BH₃⁷⁺ as a tall trigonal pyramid: a lower bound from the local energy, built term by term

An electron moves around these fixed nuclei, with positions (x, y, z) in bohr:
  1: charge 5 at (0, 0, 0.014)
  2: charge 1 at (0.277, 0, −0.586)
  3: charge 1 at (−0.139, 0.24, −0.586)
  4: charge 1 at (−0.139, −0.24, −0.586)
E is the ground-state energy. In atomic units, without the constant repulsion between the nuclei, H = −∇²/2 + V, where V is the sum over the nuclei of −(charge)/(distance from the nucleus). Write Δ for ∇².
A variational calculation with many Gaussians gives E ≈ −17.162 (computed). The task is to prove a lower bound without a basis set.

Terms that are alike share a coefficient, and are written as sums:
  Σ is over all the nuclei
  Σ_A is over nucleus 1
  Σ_B is over nuclei 2, 3 and 4
  Σ_L is over the pairs (1, 2), (1, 3) and (1, 4), 0.66 apart
  Σ_T is over the triple (2, 3, 4)
  Σ_U is over the triples (1, 2, 3), (1, 2, 4) and (1, 3, 4)
Inside a sum, a, b and d are the electron's distances from the first, second and third nucleus. So |∇a| = 1 and Δa = 2/a, and c = ∇a·∇b is the cosine of the angle between the directions to the two nuclei. Also r² = x² + y² + z².

The local energy of φ = exp(−S) is
  W = Hφ/φ = V + ΔS/2 − |∇S|²/2.
For any state ψ, integration by parts gives ⟨ψ|H − W|ψ⟩ = ∫|∇ψ − ψ∇φ/φ|²/2 ≥ 0, so E ≥ inf W (Barta's inequality). Here S must be finite inside the region. It may have cusps, but no kink across a surface, which would add a delta function to W. W is concave in the coefficients of S, so optimizing them is a convex problem with one constraint for each configuration, and only a few constraints are active. Adding a multiple of f to S changes W at the rate Δf/2 − ∇S·∇f. It can raise the best bound by at most its coefficient times the sum of these rates, weighted by the active constraints' Lagrange multipliers. Limits are for ε → 0⁺. Where W diverges, the constraint is that its leading coefficient is not negative, and the rates are those of that coefficient. The rates use the printed coefficients. Multipliers and optimized values are only computed. The multipliers add up to 1, apart from those where W diverges, and negligible ones are left out. “Proved” means that W ≥ the bound was verified for all configurations by interval arithmetic on boxes, with 1/r as a coordinate far away, and with each pole bounded through its coefficient. Proved bounds are rounded down, and the gaps and their percentages come from the bounds and E as printed.

Start with S = α Σ_A(a) + β Σ_B(a), a product of orbitals on all the nuclei. W's poles at the nuclei must not be negative, so α ≥ 5 and β ≥ 1. But far away all the ∇a are parallel, so |∇S|² tends to at least 64, and the best bound is only −32. S needs each cusp only near its own nucleus.

Each new term comes from a scan of simple ones, with additive constants sized from the variational calculation. Every candidate in turn is added, with all the coefficients roughly optimized, and one is picked by how close its bound comes to the computed E, with a penalty for a long formula. The other candidates shown are sampled afterwards, favouring those that gain, but leaving out any that beat it or nearly tie. Pairs of the candidates shown are tried too, though some may be skipped. A pair is kept only if it looks clearly better than those tried that include the term picked and have no tiny coefficient. The search also tries dropping a term that it added earlier. These tries are reported only when they are adopted.

Round 1. About 170 candidates are tried for a term γf, including these:
  f = Σ_L(1/(0.2 + ab)), Δf = Σ_L(−2a/(b(0.2 + ab)²) − 2b/(a(0.2 + ab)²) − 2c/(0.2 + ab)² + 2a²/(0.2 + ab)³ + 2b²/(0.2 + ab)³ + 4abc/(0.2 + ab)³).
  f = Σ_L(1/(0.05 + ab)), Δf = Σ_L(−2a/(b(0.05 + ab)²) − 2b/(a(0.05 + ab)²) − 2c/(0.05 + ab)² + 2a²/(0.05 + ab)³ + 2b²/(0.05 + ab)³ + 4abc/(0.05 + ab)³).
  f = 1/Σ(1/(1 + a)), for which, with m for the sum, ∇m = Σ((−1/(1 + a)²)∇a), Δm = Σ(2/(1 + a)³ − 2/(a(1 + a)²)) and Δf = 2|∇m|²/m³ − Δm/m².
  f = Σ_A(a²/(1 + a)), Δf = Σ_A(6/(1 + a) − 6a/(1 + a)² + 2a²/(1 + a)³).
  f = Σ_U(1/(a + b + d)).
  f = Σ_L((a − b)²/(a + b)²), Δf = Σ_L(4(a − b)/(a(a + b)²) − 4(a − b)/(b(a + b)²) + 4(1 − c)/(a + b)² − 4(a − b)²/(a(a + b)³) − 4(a − b)²/(b(a + b)³) + 12(1 + c)(a − b)²/(a + b)⁴).
  f = ln(10 Σ_A(exp(−2.5a)) + Σ_B(exp(−2.5a))).
With all the coefficients optimized again:
  f | best γ | bound
  Σ_L(1/(0.2 + ab)) | −0.080 | −20.91
  Σ_L(1/(0.05 + ab)) | −0.0093 | −25.82
  1/Σ(1/(1 + a)) | 18 | −18.34
  Σ_A(a²/(1 + a)) | −0.24 | −30.62
  Σ_U(1/(a + b + d)) | −0.21 | −28.56
  Σ_L((a − b)²/(a + b)²) | −0.18 | −21.04
  ln(10 Σ_A(exp(−2.5a)) + Σ_B(exp(−2.5a))) | −1.4 | −17.39
Keep ln(10 Σ_A(exp(−2.5a)) + Σ_B(exp(−2.5a))), so that S = α Σ_A(a) + β Σ_B(a) + γ ln(10 Σ_A(exp(−2.5a)) + Σ_B(exp(−2.5a))).
With γ = −1.44, β = 0.04 and α = 1.65, E ≥ −17.4 is proved, which leaves a gap of 0.24 to the computed E.
At the optimum, the active constraints are:
  (1) (0.12, 0.21, −0.1), 0.27 from nucleus 1: multiplier 0.68
  (2) (0, 0, 0.13), 0.12 from nucleus 1: multiplier 0.26
  (3) (0, 0, −0.73), 0.31 from nuclei 2, 3 and 4: multiplier 0.06

Round 2. About 160 candidates are tried for a term δf, including these:
  f = 1/Σ(1/(0.1 + a)), for which, with m for the sum, ∇m = Σ((−1/(0.1 + a)²)∇a), Δm = Σ(2/(0.1 + a)³ − 2/(a(0.1 + a)²)) and Δf = 2|∇m|²/m³ − Δm/m².
  f = ln(0.03 Σ_A(exp(−2.5a)) + Σ_B(exp(−2.5a))).
  f = Σ_T(abd/(a + b + d)²).
  f = z/(0.2 + r²)², Δf = 24r²z/(0.2 + r²)⁴ − 20z/(0.2 + r²)³.
  f = ln(0.2 Σ_A(exp(−10a)) + Σ_B(exp(−10a))).
  f = ln(Σ(1/(1 + a))), for which, with m for the sum, ∇m = Σ((−1/(1 + a)²)∇a), Δm = Σ(2/(1 + a)³ − 2/(a(1 + a)²)) and Δf = Δm/m − |∇m|²/m².
  f = Σ_L(ln(a + b)), Δf = Σ_L(2/(a(a + b)) + 2/(b(a + b)) − 2(1 + c)/(a + b)²).
With all the coefficients optimized again:
  f | rates at (1), (2), (3) | weighted sum | best δ | bound
  1/Σ(1/(0.1 + a)) | −0.32, 0.46, −0.24 | −0.11 | −0.082 | −17.390
  ln(0.03 Σ_A(exp(−2.5a)) + Σ_B(exp(−2.5a))) | −3.04, 8.76, −0.446 | 0.18 | 0.021 | −17.390
  Σ_T(abd/(a + b + d)²) | 0.15, −0.44, −0.29 | −0.030 | −0.11 | −17.390
  z/(0.2 + r²)² | 32, −190, −13 | −28 | −0.0046 | −17.351
  ln(0.2 Σ_A(exp(−10a)) + Σ_B(exp(−10a))) | 27, −31, 28 | 12 | 0.0029 | −17.376
  ln(Σ(1/(1 + a))) | −0.030, 0.62, 0.087 | 0.15 | 0.72 | −17.344
  Σ_L(ln(a + b)) | −2.5, −8.8, −9.3 | −4.5 | −0.036 | −17.252
Keep Σ_L(ln(a + b)), so that S = α Σ_A(a) + β Σ_B(a) + γ ln(10 Σ_A(exp(−2.5a)) + Σ_B(exp(−2.5a))) + δ Σ_L(ln(a + b)).
With δ = −0.037, γ = −1.48, β = 0.0878 and α = 1.67, E ≥ −17.255 is proved, which leaves a gap of 0.093.
At the optimum, the active constraints are:
  (1) (0, 0, 0.195), 0.18 from nucleus 1: multiplier 0.53
  (2) (0, 0, −0.19), 0.20 from nucleus 1: multiplier 0.39
  (3) (0, 0, −0.92), 0.43 from nuclei 2, 3 and 4: multiplier 0.08

Round 3. About 160 candidates are tried for a term ηf, including these:
  f = z²/(0.02 + r²)², Δf = 2/(0.02 + r²)² − 28z²/(0.02 + r²)³ + 24r²z²/(0.02 + r²)⁴.
  f = ln(1.5 Σ_A(exp(−6a)) + Σ_B(exp(−6a))).
  f = ln(2 Σ_A(exp(−5a)) + Σ_B(exp(−5a))).
  f = z²/(0.05 + r²)², Δf = 2/(0.05 + r²)² − 28z²/(0.05 + r²)³ + 24r²z²/(0.05 + r²)⁴.
With all the coefficients optimized again:
  f | rates at (1), (2), (3) | weighted sum | best η | bound
  z²/(0.02 + r²)² | −700, −820, 10 | −690 | −0.000018 | −17.241
  ln(1.5 Σ_A(exp(−6a)) + Σ_B(exp(−6a))) | 0.24, 1.5, 17 | 2.1 | 0.031 | −17.215
  ln(2 Σ_A(exp(−5a)) + Σ_B(exp(−5a))) | 0.53, −0.61, 13 | 1.1 | 0.057 | −17.208
  z²/(0.05 + r²)² | −400, −410, 8.3 | −370 | −0.000031 | −17.241
Keep ln(2 Σ_A(exp(−5a)) + Σ_B(exp(−5a))), so that S = α Σ_A(a) + β Σ_B(a) + γ ln(10 Σ_A(exp(−2.5a)) + Σ_B(exp(−2.5a))) + δ Σ_L(ln(a + b)) + η ln(2 Σ_A(exp(−5a)) + Σ_B(exp(−5a))).
With η = 0.057, δ = −0.038, γ = −1.745, β = 0.0782 and α = 1.32, E ≥ −17.209 is proved, which leaves a gap of 0.047.

So far, S = 1.32 Σ_A(a) + 0.0782 Σ_B(a) − 1.745 ln(10 Σ_A(exp(−2.5a)) + Σ_B(exp(−2.5a))) − 0.038 Σ_L(ln(a + b)) + 0.057 ln(2 Σ_A(exp(−5a)) + Σ_B(exp(−5a)))
gives E ≥ −17.209. The gap is 0.27% of the binding energy, −E.

The search went further. Those steps are left out, as each gained little or was not proved, but they did lead to a better bound. The best one proved is E ≥ −17.205, which leaves a gap of 0.043, and comes from
  S = 1.304 Σ_A(a) + 0.0803 Σ_B(a) − 1.757 ln(10 Σ_A(exp(−2.5a)) + Σ_B(exp(−2.5a))) − 0.04 Σ_L(ln(a + b)) + 0.058 ln(2 Σ_A(exp(−5a)) + Σ_B(exp(−5a))) + 0.0000027z/(0.02 + r²)².